The transverse-field Ising model on a 9-site fragment of the body-centred cubic lattice, at Γ = 1

With Pauli matrices on 9 sites, H = C − Γ Σ Xᵢ and C = Σ J ZᵢZⱼ over 13 bonds:
J = 2 on 2–5, 3–6, 5–7, 6–8
J = 1 on 1–4, 5–9
J = −1 on 2–4, 3–4, 3–5, 4–7, 4–8, 5–8, 6–9
Bound the lowest energy E₀.

Bounds are rounded outwards (lower ones down, upper ones up), and the values g(b) are rounded down before they are summed. Errors come from the printed bounds.

C is least, −13, in 4 configurations, such as {3,4,5,8} down, which frustrates 2–4, 4–7. So −13 − 9×1 = −22 ≤ E₀ ≤ −13. Give each site half of its bonds' energy, of size at most ½Σ|J|. Xᵢ anticommutes with that, so E₀ ≥ −√(1² + 0.5²) − √(1² + 1²) − 2×√(1² + 1.5²) − 2×√(1² + 2²) − 2×√(1² + 2.5²) − √(1² + 3.5²) ≥ −19.636. That ignores frustration. Sharing out only 0.6C, and bounding the rest by C's minimum, E₀ ≥ −0.4×13 − √(1² + 0.3²) − √(1² + 0.6²) − 2×√(1² + 0.9²) − 2×√(1² + 1.2²) − 2×√(1² + 1.5²) − √(1² + 2.1²) ≥ −19.157.

No off-diagonal element is positive, so E₀ ≥ min Hψ/ψ over configurations, for any ψ > 0 (Barta). Take ψ = r^(C/2) with r = 0.727. If flipping site i raises C by 2bᵢ, then Hψ/ψ = Σ g(bᵢ) with g(b) = −b/2 − 0.727ᵇ, which is at least −3.608 at b = 7, −2.704 at 5, −2.28 at 4, −1.885 at 3, −1.529 at 2, −1.227 at 1, −1 at 0, −0.876 at −1, −0.893 at −2, −1.103 at −3, −1.58 at −4, −2.425 at −5, −5.817 at −7. The worst configuration at each value of C:
C | configurations | down spins of the worst | Hψ/ψ
−13 | 4 | {3,4,5,8} | g(7) + g(5) + 2g(4) + g(2) + 4g(1) ≥ −17.309
−11 | 12 | {1,3,4,5,8} | g(7) + g(5) + 2g(4) + g(2) + 2g(1) + 2g(−1) ≥ −16.607
−9 | 18 | {2,3,4,5,7,8} | 2g(5) + 2g(4) + g(2) + g(1) + 3g(−1) ≥ −15.352
−7 | 26 | {1,2,3,5,8} | g(5) + 2g(3) + 3g(2) + g(1) + g(−1) + g(−3) ≥ −14.267
−5 | 36 | {2,3,5,8} | g(5) + 2g(3) + 3g(2) + g(−1) + 2g(−3) ≥ −14.143
−3 | 60 | {1,3,5,6,8} | g(7) + 2g(3) + 2g(1) + g(0) + 2g(−2) + g(−5) ≥ −15.043
−1 | 100 | {3,5,6,8} | g(7) + 2g(3) + g(0) + 2g(−1) + 2g(−2) + g(−5) ≥ −14.341
1 | 100 | {3,4,8} | g(5) + 2g(2) + 2g(1) + g(0) + 2g(−3) + g(−7) ≥ −17.239
3 | 60 | {1,3,4,8} | g(5) + 2g(2) + g(0) + 2g(−1) + 2g(−3) + g(−7) ≥ −16.537
5 | 36 | {1,4,5} | g(3) + g(2) + 2g(1) + g(−1) + g(−3) + 2g(−4) + g(−5) ≥ −13.432
7 | 26 | {1,2,3,6,7,8} | 4g(1) + g(−2) + g(−3) + 2g(−4) + g(−5) ≥ −12.489
9 | 18 | {2,3,6,7,8} | 3g(1) + g(−1) + g(−2) + 2g(−4) + 2g(−5) ≥ −13.46
11 | 12 | {1,3,6,8} | 2g(1) + 2g(−1) + g(−2) + 2g(−4) + g(−5) + g(−7) ≥ −16.501
13 | 4 | {3,6,8} | 4g(−1) + g(−2) + 2g(−4) + g(−5) + g(−7) ≥ −15.799
So Barta's bound is E₀ ≥ −17.309.

The eigenvector certifies −15.61110 ≤ E₀ ≤ −15.61109. It has mean X ≈ 0.50, and weight ≈ 0.51 on the 4 minima of C. Optimized Barta and Rayleigh bounds, with sizes counted after symmetry, and errors from that upper end relative to the 2.61109 that it gains below −13:
  log ψ ∝ C (1 parameter): −17.300 (65%) and −15.220 (15%)
  a weight per bond (8 parameters): −16.766 (44%) and −15.471 (5.4%)
  + ZᵢZⱼ at distance 2 (18 parameters): −15.835 (8.6%) and −15.561 (1.9%)
  + all ZᵢZⱼ (23 parameters): −15.801 (7.3%) and −15.569 (1.6%)
  + any function of each bᵢ (33 parameters, 0.1 s): −15.660 (1.9%) and −15.6017 (0.36%)
Minimizing ⟨H⟩ subject only to ⟨O†O⟩ ≥ 0 needs no enumeration. It gives −16.385 (30%; 76 moments) with O spanned by 1 and single Paulis, −16.168 (21%; 139 moments) with bond ZZ too and −15.636 (0.95%; 651 moments, 0.4 s) with all bond strings.

The two simple lower bounds at other fields, each retuned, with wC shared out among the sites and the rest bounded by C's minimum:
Γ | w | anticommutation ≥ | r | Barta ≥ | E₀ ≤
0.25 | 0.15 | −14.54 | 0.58 | −13.75 | −13.20
3 | 1 | −32.55 | 0.8595 | −31.26 | −29.23
10 | 1 | −91.90 | 0.9517 | −91.42 | −90.62